Ground-state bootstrap of two planar rotors with ferromagnetic coupling

The angles φⱼ have period 2π, and nⱼ = −i ∂/∂φⱼ has no cut-off. H = 2n₁² + n₂² + V, with
  V = 2 cos φ₁ − 0.5 cos(φ₁ − φ₂).
Bound the ground energy E₀ on both sides.

Bounds are rounded outwards (lower ones down, upper ones up). Gaps and growth factors come from the printed numbers.

The ground state is invariant under (φ₁, φ₂) → (−φ₁, −φ₂). For an angle θ, write i[H, θ] = 2κm with [θ, m] = i, and V′ = i[m, V]. The stationarity of m sin tθ is the recursion 2κt⟨m cos tθ m⟩ = ⟨V′ sin tθ⟩ − ½κt³⟨cos tθ⟩. For instance, at t = 1:
  θ = φ₁: κ = 2, m = n₁, V′ = −2 sin φ₁ + 0.5 sin(φ₁ − φ₂)
    ⟨m cos θ m⟩ = (−4 − 4⟨cos φ₁⟩ + ⟨cos φ₂⟩ + 4⟨cos 2φ₁⟩ − ⟨cos(2φ₁ − φ₂)⟩)/16
  θ = φ₁ − φ₂: κ = 3, m = (2n₁ − n₂)/3, V′ = (−8 sin φ₁ + 3 sin(φ₁ − φ₂))/6
    ⟨m cos θ m⟩ = (3 − 8⟨cos φ₂⟩ − 18⟨cos(φ₁ − φ₂)⟩ + 8⟨cos(2φ₁ − φ₂)⟩ − 3⟨cos(2φ₁ − 2φ₂)⟩)/72

For a real periodic F, H is the local energy ε = (H exp F)/exp F plus a positive form in the operators ∂ⱼ − ∂ⱼF. Take
  F = −0.5 cos φ₁ + 0.1 cos(φ₁ − φ₂)
  ∂₁F = 0.5 sin φ₁ − 0.1 sin(φ₁ − φ₂)
  ∂₂F = 0.1 sin(φ₁ − φ₂)
  ε = −0.265 + cos φ₁ + 0.1 cos φ₂ + 0.25 cos 2φ₁ − 0.2 cos(φ₁ − φ₂) − 0.1 cos(2φ₁ − φ₂) + 0.015 cos(2φ₁ − 2φ₂)
A sum of squares proves ε ≥ −1.23, so E₀ ≥ −1.23. With more harmonics,
  F = −0.72 cos φ₁ − 0.17 cos φ₂ − 0.03 cos 2φ₁ + 0.13 cos(φ₁ − φ₂) + 0.01 cos(2φ₁ − φ₂)
  ε = −0.56225 + 0.4892 cos φ₁ + 0.0196 cos φ₂ + 0.2801 cos 2φ₁ + 0.0156 cos(φ₁ + φ₂) − 0.0812 cos(φ₁ − φ₂) + 0.01445 cos 2φ₂ + 0.0864 cos 3φ₁ − 0.0972 cos(2φ₁ − φ₂) − 0.0221 cos(φ₁ − 2φ₂) + 0.0036 cos 4φ₁ − 0.0444 cos(3φ₁ − φ₂) + 0.02365 cos(2φ₁ − 2φ₂) − 0.0024 cos(4φ₁ − φ₂) + 0.0065 cos(3φ₁ − 2φ₂) + 0.00045 cos(4φ₁ − 2φ₂)
Now ε ≥ −0.98, so E₀ ≥ −0.98.

At level L, an operator O combines products of up to L of V's exponentials, and of up to L − 1 with one nⱼ. Every state has ⟨O†O⟩ ≥ 0, and the ground state is stationary and has ⟨O†[H, O]⟩ ≥ 0 too. The least and greatest ⟨H⟩ that they allow bound E₀, by exactly checked semidefinite duals. The gap is from the lower bound to the best trial energy, relative to the energy gained from V, −E₀ ≈ 0.821.

L | operators | lower, from ⟨O†O⟩ alone | lower | upper | gap | seconds
1 | 7 | −1.075 | −0.980 | none | 0.19 | 0.04
2 | 23 | −0.848 | −0.8235 | 1.289 | 0.0030 | 0.1
3 | 51 | −0.8246 | −0.8210335 | −0.541 | 5.8×10⁻⁶ | 0.8

Trial states give E₀ ≤ −0.803 (a product state) and E₀ ≤ −0.8210287 (all |nⱼ| ≤ 15). The bootstrap's upper bound can't pass about −0.64, the ground energy with n shifted by (0.5, 0.5), whose commutators are the same. With constraints left out at level 2:

restriction | lower | distance from the best trial energy grows by
no exponential multiplies an nⱼ | −0.860 | ×16
⟨O†[H, O]⟩ ≥ 0 only at level 1, stationarity kept | −0.844 | ×9.3
no product of two exponentials | −0.857 | ×15
no new operator uses φ₁ | −0.937 | ×47
no new operator uses φ₁ − φ₂ | −0.865 | ×18

The constraints bound other means too. The last two columns are uncertified.

mean of | certified at level 2, with ⟨H⟩ ≤ the trial energy | an optimum of ⟨O†O⟩ ≥ 0 at level 1 | product state
cos(φ₁ − φ₂) | [0.231, 0.296] | 0.42 | 0.18
cos φ₁ | [−0.644, −0.614] | −0.66 | −0.63
n₁² | [0.242, 0.273] | 0.20 | 0.25
n₁n₂ | [−0.0204, −0.0139] | −0.010 | 0 within 10⁻⁴
n₂² | [0.039, 0.070] | 0.066 | 0.044

Second-order perturbation theory gives −1.042, which is provably too low. The harmonic approximation min V + ½Σω, with min V ≈ −2.5 and ω ≈ 0.885, 3.196, gives −0.4595, which is provably too high.